The ground-state spin of Cr₁₁ as an 11-site fragment of the kagome lattice

All 11 sites are Cr³⁺ (s = 3/2). H = Σ J Sᵢ·Sⱼ over 13 bonds (model values, cm⁻¹):
J = 8 on 1–3, 2–4, 3–4, 3–5, 4–5, 5–6, 5–7, 6–7, 6–8, 7–9, 8–10, 9–11, 10–11
Without diagonalizing, which total spin from 1/2 to 33/2 has the least energy E(S)? M is the total Sᶻ.

Bounds are rounded outwards (lower ones down, upper ones up) unless marked “about”. Differences and the percentage come from the printed bounds.

Lieb–Mattis fails on the loop 3–4–5–3, with its 3 antiferromagnetic bonds. A best collinear state turns 2, 3, 6, 9, 10 down and frustrates 4–5, 5–7, for an energy −234 + 2×36 = −162 and |M| = 3/2.

S(A) sums the spins on the sites A, and a ⊗ b → c gives the sizes of two spins and of their sum. In a coupled state Sᵢ acts as gᵢS(A) (projection theorem), with g = 1 at first. Joining A to B adds the energy K times the product S(A)·S(B), where K = Σ J gᵢgⱼ over the bonds between them:
  Align S(1,5) to 3: g = 1/2.
  Align S(9,10) to 3: g = 1/2.
  S₂ with S₄, 3/2 ⊗ 3/2 → 0: product (0 − 3.75 − 3.75)/2 = −3.75, K = 8, energy −30.
  S(9,10) with S₁₁, 3 ⊗ 3/2 → 3/2: product (3.75 − 12 − 3.75)/2 = −6, K = 2×8×(1/2) = 8, energy −48; g scales by (12 − 6)/3.75 = 8/5 and −3/5.
  S₆ with S(9,10,11), 3/2 ⊗ 3/2 → 3: product (12 − 3.75 − 3.75)/2 = 2.25, K = 0, energy 0; g scales by 1/2 and 1/2.
  S(6,9,10,11) with S₈, 3 ⊗ 3/2 → 3/2: product (3.75 − 12 − 3.75)/2 = −6, K = 8×(1/2) + 8×(2/5) = 7.2, energy −43.2; g scales by (12 − 6)/3.75 = 8/5 and −3/5.
  S(6,8,9,10,11) with S₇, 3/2 ⊗ 3/2 → 1: product (2 − 3.75 − 3.75)/2 = −2.75, K = 8×(4/5) + 8×(16/25) = 11.52, energy −31.68; g scales by 1/2 and 1/2.
  S(1,5) with S₃, 3 ⊗ 3/2 → 3/2: product (3.75 − 12 − 3.75)/2 = −6, K = 2×8×(1/2) = 8, energy −48; g scales by (12 − 6)/3.75 = 8/5 and −3/5.
  S(1,3,5) with S(6…11), 3/2 ⊗ 1 → 1/2: product (0.75 − 3.75 − 2)/2 = −2.5, K = 8×(2/5)×(4/5) + 8×(1/2)×(4/5) = 5.76, energy −14.4.
So min E ≤ −30 − 2×48 − 43.2 − 31.68 − 14.4 = −215.28, with S = 1/2 carried by S(1,3,5…11). A matrix-product state certifies E(1/2) ≤ −233.62. Any sector with a lower bound above that is out.

Split H − 24M into solvable pieces, whose minima add up to a lower bound. M′ is a piece's own M:
  8 S₁·S₃ − 16M′ is least at 3/2 ⊗ 3/2 → 1: 8×(−2.75) − 16×1 = −38; likewise S₂·S₄
  8 S₆·S₈ − 8M′ is least at 3/2 ⊗ 3/2 → 0: 8×(−3.75) − 8×0 = −30; likewise S₇·S₉
  8 S₈·S₁₀ − 16M′ is least at 3/2 ⊗ 3/2 → 1: 8×(−2.75) − 16×1 = −38; likewise S₉·S₁₁
  8 S₁₀·S₁₁ − 8M′ is least at 3/2 ⊗ 3/2 → 0: 8×(−3.75) − 8×0 = −30
  4 S(3,4,5)² − 8M′ is least at spin 1/2: 4×0.75 − 8×(1/2) = −1
  4 S(5,6,7)² − 16M′ is least at spin 3/2: 4×3.75 − 16×(3/2) = −9
The pieces' fields total 16 on 1, 2; 16 + 8 = 24 on 3…11. The field missing on single spins costs at most 2×8×(3/2) = 24. Subtract the squares' s(s+1) terms, 90. The sum is −2×38 − 2×30 − 2×38 − 30 − 1 − 9 − 24 − 90 = −366, so at M = S, E(S) ≥ −366 + 24S. That reaches −233.62 at S ≈ 5.52, and excludes S ≥ 13/2.

A moment bound minimizes ⟨H⟩ requiring only ⟨O†O⟩ ≥ 0 for spin polynomials O of a given degree (at degree 3, scalars and vectors on connected sites), and that S² acts as S(S+1) in the moments used. Optimality adds two facts about a sector's lowest state: ⟨[H, Sᵢ·Sⱼ×Sₖ]⟩ = 0, and ⟨[O, [H, O]]⟩ ≥ 0 for O = Σ c Sᵢ·Sⱼ. Certified bounds on E(S) (costs are for S = 1/2), with a dash where one wasn't run:
S | multiplets | degree 1 (24 moments, <0.1 s) ≥ | degree 2 (520, 0.4 s) ≥ | + optimality (520, 0.7 s) ≥ | + degree 3 (1312, 2 s) ≥ | trial ≤
1/2 | 29,150 | −297.36 | −237.94 | −236.81 | −234.60 | −233.62
3/2 | 52,844 | −296.13 | −236.24 | −235.21 | −232.82 | −230.76
5/2 | 67,232 | −291.69 | −230.56 | – | – | –
7/2 | 71,060 | −283.91 | −221.13 | – | – | –
9/2 | 65,680 | −272.70 | −207.97 | – | – | –
11/2 | 54,220 | −258.02 | −191.09 | – | – | –
The spins not listed are already excluded.

Degree 1 removes none; degree 2 removes S = 5/2 to 11/2; optimality removes none; degree 3 removes S = 3/2. E(1/2) is enclosed to 0.98 cm⁻¹ (0.42% of 233.62). So the ground state has S = 1/2, and not the collinear 3/2. The lowest level of another spin lies between −232.82 + 233.62 = 0.8 and −230.76 + 234.6 = 3.84 cm⁻¹ higher. In H − hM, no higher spin crosses before h = 0.8 cm⁻¹, about 0.86 T at g = 2 (0.9337 cm⁻¹ per tesla).

Uncertified, symmetrized ⟨Sᵢ·Sⱼ⟩ at S = 1/2 in the last relaxation (trial state in brackets), for one bond of each symmetry class: −3.33 (−3.36) on 1–3, −1.04 (−1.01) on 3–4, −1.47 (−1.44) on 3–5, −1.40 (−1.43) on 5–6, −1.62 (−1.53) on 6–7, −2.82 (−2.80) on 6–8, −2.88 (−2.90) on 8–10, −2.84 (−2.81) on 10–11.